A two-electron CdTe quantum dot in a magnetic field

Two electrons move in a continuous plane with ħω₀ = 10 meV of parabolic confinement and a perpendicular field of 6 T. CdTe is modelled by one band with m* = 0.096, dielectric constant 10.2 and |g*| = 1.6, taking 1 hartree = 27211.4 meV and μ_B = 0.057884 meV/T as exact. Is the ground state a singlet or a triplet?

Bounds on ε, on energies and on the fields at which levels change order are rounded outwards (lower ones down, upper ones up). Percentages come from the printed bounds.

In meV, ½ħω_c = 0.057884 × 6/0.096 = 3.617750, ħω = √(10² + 3.617750²) = 10.63429, and the effective hartree is 27211.4 × 0.096/10.2² = 25.10856. So the relative motion is p² + r²/4 + λ/r with λ = √(25.10856/10.63429) = 1.536585. If λ/r raises its lowest level of angular momentum m by ε, the energy is 10.63429(2 + m + ε) − 3.617750m, less 1.6 × 0.057884 × 6 = 0.555686 for the triplets of odd m. Only m ≥ 0 can win.

In the free state, Bazley gives ε ≥ min(λ/⟨r⟩, 2), and first order ε ≤ λ⟨r⟩/(2m + 1). The tangent 1/r ≥ 3/2a − r²/2a³ leaves an oscillator.
m | ⟨r⟩ | Bazley | a | tangent | first order
0 | √(π/2) | 1.226 | 1.8 | 1.2805 + 1(√0.4731 − 1), so 0.968 | 1.926
1 | (3/2)√(π/2) | 0.817 | 2.2 | 1.0477 + 2(√0.7114 − 1), so 0.734 | 0.963
2 | (15/8)√(π/2) | 0.653 | 2.6 | 0.8865 + 3(√0.8251 − 1), so 0.611 | 0.723

Now let f be that state times n powers of r. Rayleigh–Ritz gives upper bounds, and the inner projection λ/r ≥ λ|g⟩⟨g|r|g⟩⁻¹⟨g|, on the functions g = (free Hamiltonian − energy)f, gives lower ones.
m | at λ = 0 | simple bounds | n = 8
0 | 21.269 | [34.306, 41.751] | [36.23693, 36.23694]
1 | 27.729 | [36.417, 37.971] | [37.24363, 37.24364]
2 | 35.302 | [42.245, 42.991] | [42.71862, 42.71863]
The tangent at a = 2.9 puts m = 3 above 47.444 even with the Zeeman term, and rises by about 6.3 for each further m. So the ground state is the m = 0 singlet, with the m = 1 triplet 1.00669 to 1.00671 meV higher. Of the listed m, the simple bounds would leave m = 0 and 1 open.

The first five m have these energies at other fields, where a higher m may lie lower.
B (T) | ħω | λ | m = 0 | m = 1 | m = 2 | m = 3 | m = 4
0 | √(100 + 0²) = 10.00 | 1.585 | [34.413, 34.414] | [39.206, 39.207] | [47.184, 47.185] | [56.072, 56.073] | [65.349, 65.350]
1.5 | √(100 + 0.9044²) = 10.04 | 1.581 | [34.531, 34.532] | [38.305, 38.306] | [45.554, 45.555] | [53.437, 53.438] | [61.988, 61.989]
3 | √(100 + 1.809²) = 10.16 | 1.572 | [34.881, 34.882] | [37.686, 37.687] | [44.276, 44.277] | [51.229, 51.230] | [59.132, 59.133]
9 | √(100 + 5.4266²) = 11.378 | 1.486 | [38.355, 38.356] | [37.735, 37.736] | [42.337, 42.338] | [46.260, 46.261] | [52.270, 52.271]
12 | √(100 + 7.236²) = 12.34 | 1.426 | [41.081, 41.082] | [38.982, 38.983] | [42.911, 42.912] | [45.658, 45.659] | [51.069, 51.070]
18 | √(100 + 10.85²) = 14.76 | 1.304 | [47.789, 47.790] | [43.076, 43.077] | [46.106, 46.107] | [46.967, 46.968] | [51.650, 51.651]

These selected pairs of levels provably change order:
m | n | between (T) | width/upper end | time
0 and 1 | 2 | 7.76 and 7.94 | 2.3% | 0.33 s
0 and 1 | 3 | 7.8211 and 7.8242 | 0.040% | 0.27 s
0 and 1 | 4 | 7.82170 and 7.82184 | 0.0018% | 0.24 s
0 and 1 | 6 | 7.82172 and 7.82173 | 0.00013% | 0.21 s
1 and 3 | 8 | 32.01489 and 32.01490 | 3.1×10⁻⁵% | 0.26 s